Free energy of the spin-½ Heisenberg antiferromagnet on the trellis lattice with two types of bond at T = 5

The infinite trellis lattice has sites A and B in each cell (x,y). With a bare letter meaning cell 0, the bonds of type 1 are the translates of A–A(1,0), A–B, A–B(−1,0) and B–B(1,0); those of type 2 are the translates of A–B(0,−1). Each site has Pauli matrices σ = (X, Y, Z), and H is the sum of σᵢ·σⱼ over bonds of type 1 and 2 σᵢ·σⱼ over bonds of type 2. Bound f = −T ln tr e^(−H/T) per site.

Bounds are rounded outwards (lower ones down, upper ones up). Gaps and their scale Δ come from the printed numbers, and Δ is rounded up.

Cover the lattice with copies of a tile of N sites. The product of their Gibbs states gives Nf ≤ −T ln tr e^(−H_tile/T) + ⟨cut bonds⟩ (Gibbs–Bogoliubov). For a lower bound, put bonds related by H's symmetries in one class, and divide each coupling in the tile by the share of its class that the tiles keep. H is then the mean of that tiling's symmetric images, and as f is concave in H, Nf is at least the scaled tile's free energy.

The tile 1 = B, 2 = A(0,1) has these levels.
total spin 0: −6
total spin 1: 2
The trace is e^(6/5) + 3e^(−2/5) ≈ 5.331, and the cut bonds average zero, so f ≤ −4.1838. It lacks a class of bond, and so gives no lower bound.

The tile 1 = B, 2 = B(1,0), 3 = A(0,1), 4 = A(1,1), repeated by (2,0) and (0,1), has these levels.
total spin 0: −6 − 4√3, −6 + 4√3
total spin 1: −6, −2, 2
total spin 2: 6
The trace is e^(2.58564) + 3e^(6/5) + 3e^(2/5) + e^(−0.186) + 3e^(−2/5) + 5e^(−6/5) ≈ 32.055, so f ≤ −4.3343.

The tile 1 = B(0,−1), 2 = B(1,−1), 3 = A, 4 = B, 5 = A(1,0), 6 = A(0,1), repeated by (3,0) and (1,1), has these levels.
total spin 0: −10 − 2√21, −2 − 2√5, −6, −10 + 2√21, −2 + 2√5
total spin 1: −12.460, −11.758, −8, −6, −2.984, −1.376, 3.443, 3.529, 5.604
total spin 2: 1 − √17, −2, 2, 1 + √17, 8
total spin 3: 10
With them unrounded, the trace is e^(3.83) + 3e^(2.49) + 3e^(2.35) + 3e^(8/5) + e^(1.29) + … ≈ 184.81, so f ≤ −4.3494. Scaling 1–2, 3–4, 3–5, 4–5 by 3 makes the trace e^(5.40) + 3e^(4.19) + 3e^(3.88) + e^(3.44) + 3e^(12/5) + … ≈ 715.85, so f ≥ −5.4779.

These are the bounds from the tiles found to keep the most squared coupling, with times that leave out that search.
N | bonds kept | f ≥ | f ≤ | time
2 | 1 of 5 | – | −4.1838 | 0.02 s
4 | 4 of 10 | – | −4.3343 | <0.01 s
6 | 7 of 15 | −5.4779 | −4.3494 | 0.02 s
8 | 11 of 20 | −5.2013 | −4.4024 | 0.05 s
10 | 15 of 25 | −5.0667 | −4.4327 | 0.2 s
12 | 19 of 30 | −5.0054 | −4.4529 | 3 s

Now order the sites by y, then x, then letter. Give each a shield, a few earlier sites, and let h be its bonds to earlier sites. By strong subadditivity, f is at least the mean over sites of ⟨h⟩ − T[S(site and shield) − S(shield)]. Each term alone is at least −T ln λmax(R), where R is e^(−h/T) traced over the site.
A has the earlier neighbours B(−1,0), A(−1,0), B(0,−1), and R has eigenvalues 2.223 (×2), 2.666 (×2), 3.539 (×4). Its shield then grows by B(1,−1), B(2,−1), B(3,−1).
B has the earlier neighbours A, B(−1,0), and R has eigenvalues 2.000, 2.377 (×3). Its shield then grows by B(1,−1), B(2,−1), B(3,−1), B(−2,0).
So −(5/2) ln(3.539 × 2.377) gives f ≥ −5.33. The Markov entropy decomposition instead minimizes that mean over density matrices that agree wherever their images under H's symmetries overlap, with shields grown to k sites. Its gap to the best tiling's f ≤ −4.4529 is given relative to Δ = 1.24, the most that the best lower bound lets f lie below −T ln 2.
k | unknown averages | f ≥ | gap/Δ | time
2 | 9 | −4.8435 | 32% | 0.09 s
3 | 14 | −4.7901 | 27% | 0.1 s
4 | 44 | −4.7160 | 21% | 0.2 s
5 | 169 | −4.7092 | 21% | 1 s
6 | 685 | −4.7057 | 20% | 9 s

These are some uncertified averages in the density matrices that attain those bounds, with a dash where none of them holds the sites.
average | k = 2 | k = 3 | k = 6
⟨XX⟩ on A, A(1,0) | −0.235 | −0.247 | −0.190
⟨XX⟩ on A, B | −0.156 | −0.121 | −0.135
⟨XX⟩ on A, B(0,−1) | −0.485 | −0.487 | −0.479
⟨ZZ⟩ on B(−1,0), B(0,−1) | 0.155 | 0.038 | 0.045
⟨ZZ⟩ on A(−1,0), B(0,−1) | 0.228 | 0.254 | 0.107
⟨ZZ⟩ on B(−1,0), B(1,−1) | – | −0.241 | −0.027

For comparison, the high-temperature series −T ln 2 − 6T⁻¹ − 3T⁻² + (37/2)T⁻³ is no bound. It is set beside the bounds on f here.
T | k = 5 ≥ | tiles ≤ | series
20 | −14.170 | −14.103 | −14.168
10 | −7.555 | −7.423 | −7.543
5 | −4.710 | −4.452 | −4.638
5/2 | −3.923 | −3.490 | −3.429
5/4 | −3.890 | −3.348 | 1.886